Ground-state energy of soft matter in 3 dimensions with the soft-core repulsion 1/(1 + (r/0.85)⁸)

Identical classical particles lie in 3 dimensions at mean density 1, with the pair energy v(r) = 1/(1 + (r/0.85)⁸). They may coincide. Bound e₀, the infimum of the energy per particle e over all periodic configurations, with any cell and any number of particles in it.

Bounds are rounded outwards (lower ones down, upper ones up). Unless stated otherwise, gaps come from the printed bounds.

Poisson summation gives, for any smooth and rapidly falling radial h,
e = [ĥ(0) − h(0)]/2 + ½ Σ n (v − h)(r) + ½ Σ m ĥ(k),
where n is the mean number of partners at distance r, m ≥ 0 is the Bragg intensity at |k| > 0 (1 for each reciprocal vector of a lattice), and transforms use exp(−2πik·x). The first term is Cohn and Kumar's bound if h ≤ v and ĥ ≥ 0. Numerically v̂(0) = 3.280, and v̂ dips to −0.12 at k = 1.01, so h = v isn't allowed. The bcc crystal has its first Bragg shell at 1.122, and putting that at the dip would take (1.122/1.01)³ = 1.4 particles per site.

The best trial crystal from a wider scan, and four of its rivals, with each pair on a site costing v(0) = 1. Both v and e use the unrounded r, and e covers all shells, with the tail bounded.
crystal | per site | first three r (n) on other sites | v(r) | e, at most
fcc | 1 | 1.122 (12), 1.587 (6), 1.944 (24) | 0.0976, 0.00671, 0.00133 | 0.6288
ideal hcp | 1 | 1.122 (12), 1.587 (6), 1.833 (2) | 0.0976, 0.00671, 0.00213 | 0.6288
bcc | 1 | 1.091 (8), 1.26 (6), 1.782 (12) | 0.119, 0.0411, 0.00267 | 0.6322
fcc | 2 | 1.414 (24), 2 (12), 2.449 (48) | 0.0167, 0.00106, 0.000210 | 0.715
ideal hcp | 2 | 1.414 (24), 2 (12), 2.309 (4) | 0.0167, 0.00106, 0.000337 | 0.715
Thick alternating slabs of two crystals do better: fcc with 2 per site (volume 0.79 per particle, e ≤ 0.89691) and fcc with 1 per site (volume 1.05 per particle, e ≤ 0.55823). The lever rule gives them 5/26 and 21/26 of the particles, so e₀ ≤ 0.6234.

A certificate of degree 3. With x = 0.8πr² and y = πk²/0.8, the transform takes x, x², x³ times e⁻ˣ to 1.5 − y, 3.75 − 5y + y², 13.125 − 26.25y + 10.5y² − y³ times 0.8^(−3/2) e⁻ʸ. So
h = (0.998 + 0.258x + 0.0986x² − 0.0218x³) e⁻ˣ has
ĥ = 0.8^(−3/2) (1.468625 − 0.17875y − 0.1303y² + 0.0218y³) e⁻ʸ.
Interval arithmetic proves h ≤ v and ĥ ≥ 0. It's nearly tight at r = 0 (v = 1.000, h = 0.9980), r = 1.24 (v = 0.04648, h = 0.04634) and k = 1.08 (ĥ = 0.00016). With ĥ(0) = 2.0525 it gives e₀ ≥ 0.527.

Higher degrees, verified in the same way, with the best of five widths. Gaps are relative to the upper bound. The shells (uncertified) are the first with a weight over 0.001 in the relaxed optimum, the cheapest n, m ≥ 0 that obey Poisson's formula to that degree. No configuration need have them.
degree | x/πr² | r (n) | k (m) | lower bound | gap | seconds (for that width)
3 | 0.8 | 0 (0.23), 1.243 (18.2) | 1.083 (14.9) | 0.5298 | 15% | 0.02
7 | 0.5 | 0 (0.29), 1.245 (17.5), 2.099 (44.6) | 1.054 (13.7) | 0.5560 | 11% | 0.04
15 | 0.4 | 0 (0.29), 1.242 (17.3), 2.043 (33.7) | 1.05 (13.4), 1.734 (27.9) | 0.5590 | 10% | 0.06
27 | 0.4 | 0 (0.29), 1.243 (17.3), 2.036 (32.1) | 1.05 (13.4), 1.721 (25) | 0.5593 | 10% | 0.1
41 | 0.4 | 0 (0.29), 1.243 (17.3), 2.035 (32) | 1.05 (13.4), 1.72 (24.9) | 0.5593 | 10% | 0.2
So 0.5593 ≤ e₀ ≤ 0.6234.

The gap, from unrounded values, shell by shell in the best trial state (within a slab, m is multiplied by its density):
crystal, per site | shell | n or m | share of gap
fcc, 2 | r = 0 | 1 | under 0.1%
fcc, 2 | r = 1.307 | 24 | 3.0%
fcc, 2 | k = 0.937 | 10.1 | 11.2%
fcc, 2 | k = 1.082 | 7.59 | 0.3%
fcc, 1 | r = 1.141 | 12 | 40.1%
fcc, 1 | r = 1.613 | 6 | 9.5%
fcc, 1 | k = 1.074 | 7.62 | 0.8%
fcc, 1 | k = 1.24 | 5.71 | 11.3%
The density difference between the slabs, which is intensity near k = 0, supplies 21.0%. Farther shells supply 2.8%.

The last h also proves e₀ ≥ 1.0593ρ − 0.5 at every density ρ. If no two particles are closer than r₀, h ≤ v is only needed beyond it, and degree 41 gives e ≥ 0.5826 for r₀ = 0.3, e ≥ 0.6072 for r₀ = 0.5 and e ≥ 0.6079 for r₀ = 0.7. That isn't enough to prove that particles must cluster.

The relaxed optimum ignores that particles are indivisible. Its shells, unrounded, give the count X in a random ball of volume 1.4 the variance 0.227, but an integer with that mean has at least 0.24. Averaging (X − 1)(X − 2) ≥ 0 gives Yamada's condition Σ n γ(r) ≥ 0.8, where γ is the overlap of two such windows, which ends at r = 1.388. So h + λγ ≤ v adds 0.4λ to the bound. With λ ≈ 0.38 and a new h of degree 41, 0.5617 ≤ e₀ ≤ 0.6234, which closes 3.7% of the gap. The first shells move to r (n) = 0 (0.31), 1.244 (16.9), 1.515 (1.22), 2.069 (34.8).